Six quantum particles joined as a network of 13 bonds: bounds from springs

Six distinguishable particles of mass 1 move in the three-dimensional continuum at zero total momentum. They are bonded along 12, 13, 14, 15, 16, 23, 24, 26, 34, 35, 45, 46, 56, and H = Σpᵢ²/2mᵢ + Σ_bonds v(r), with ħ = 1. Bound the ground-state energy E for v = −1/r and v = r.

Bounds are rounded outwards (lower ones down, upper ones up), and the constants in their formulas in the safe direction. Percentages come from the printed numbers.

If the kinetic energy is at least Σap², with each p conjugate to its bond, then E is at least the sum of the lowest levels e(a) of ap² + v. The naive split divides each particle's 1/2m equally among its bonds. Any springs kr²/2 on the bonds give a split that wastes nothing: if their ground state has ⟨r²⟩ = (3/2)D on a bond, then a = kD²/2 and p = Σₗ⟨rₗ·r⟩pₗ/⟨r²⟩ (optimized Hall–Post). In the tables D, a and e are rounded down in turn, and sums count each bond of a row. For k = 1 the normal modes' z = ω² solve (z − 4)²(z − 6)³ = 0, and are 4, 4, 6, 6, 6, so Σω = ΣD ≈ 11.35.
bonds | naive a | D | a
12, 13, 15, 16, 24, 34, 45, 46 | 1/10 + 1/8 = 9/40 | 0.862372 | 0.371842
14 | 1/10 + 1/10 = 1/5 | 0.816496 | 0.333332
23, 26, 35, 56 | 1/8 + 1/8 = 1/4 | 0.908248 | 0.412457

For v = −1/r, scaling gives e(a) = −0.25/a. The best springs obey k ∝ 1/D^(3/2), solved by iteration (0.05 s) and rounded.
bond | naive e | e at k = 1 | tuned k | D | a | e
12 (×8) | −1.1112 | −0.6724 | 0.88 | 0.92550 | 0.37688 | −0.6634
14 | −1.2500 | −0.7501 | 1 | 0.85125 | 0.36231 | −0.6901
23 (×4) | −1.0000 | −0.6062 | 0.79 | 0.99801 | 0.39342 | −0.6355
Summing over bonds gives E ≥ −14.1396 (naive), −8.5541 (k = 1) and −8.5393 (tuned k). Parabolas α + 0.231 kr²/2 that touch v lie above it, so envelope theory gives Σα + (3/2)Σω ≤ −11.3794 + 15.7809 × √0.231, and E ≤ −3.7947. A Gaussian with variances sD has ⟨H⟩ ≤ 3.9453/s − 10.694/√s, so E ≤ −7.2466 at s = 0.544. Write it as exp(−ρ²/4s). Any function of this hyperradius ρ sees at most −1.0521∇² − 39.305/ρ in 15 dimensions, the operator that reproduces those terms, so E ≤ −7.4917. A sum of 50 Gaussians reaches −7.7853 (7.7 s).
Thus −8.5393 ≤ E ≤ −7.7853. Relative to the best upper bound, the three splits fall short by 82%, 9.9% and 9.7%, and the envelope misses by 51%. Tuning the springs closes 2% of the gap left at k = 1.

For v = r, scaling gives e(a) ≥ 2.3381 a^(1/3). The best springs obey k ∝ 1/√D, solved by iteration (0.05 s) and rounded.
bond | naive e | e at k = 1 | tuned k | D | a | e
12 (×8) | 1.422 | 1.681315 | 0.97 | 0.877617 | 0.373552 | 1.683888
14 | 1.367 | 1.621145 | 1 | 0.824786 | 0.340135 | 1.632100
23 (×4) | 1.472 | 1.740427 | 0.94 | 0.930498 | 0.406938 | 1.732630
Summing over bonds gives E ≥ 18.631 (naive), 22.033373 (k = 1) and 22.033724 (tuned k). Parabolas α + 0.868 kr²/2 that touch v lie above it, so envelope theory gives Σα + (3/2)Σω ≤ 7.779 + 16.701 × √0.868, and E ≤ 23.339. A Gaussian with variances sD has ⟨H⟩ ≤ 4.1752/s + 19.566 √s, so E ≤ 22.097 at s = 0.567. Functions of its hyperradius see at most −1.1134∇² + 5.1368 ρ in 15 dimensions, so E ≤ 22.081. A sum of 50 Gaussians reaches 22.066 (13 s).
Thus 22.033724 ≤ E ≤ 22.066. Relative to the best upper bound, the three splits fall short by 16%, 0.15% and 0.15%, and the envelope misses by 5.8%. Tuning the springs closes 1% of the gap left at k = 1.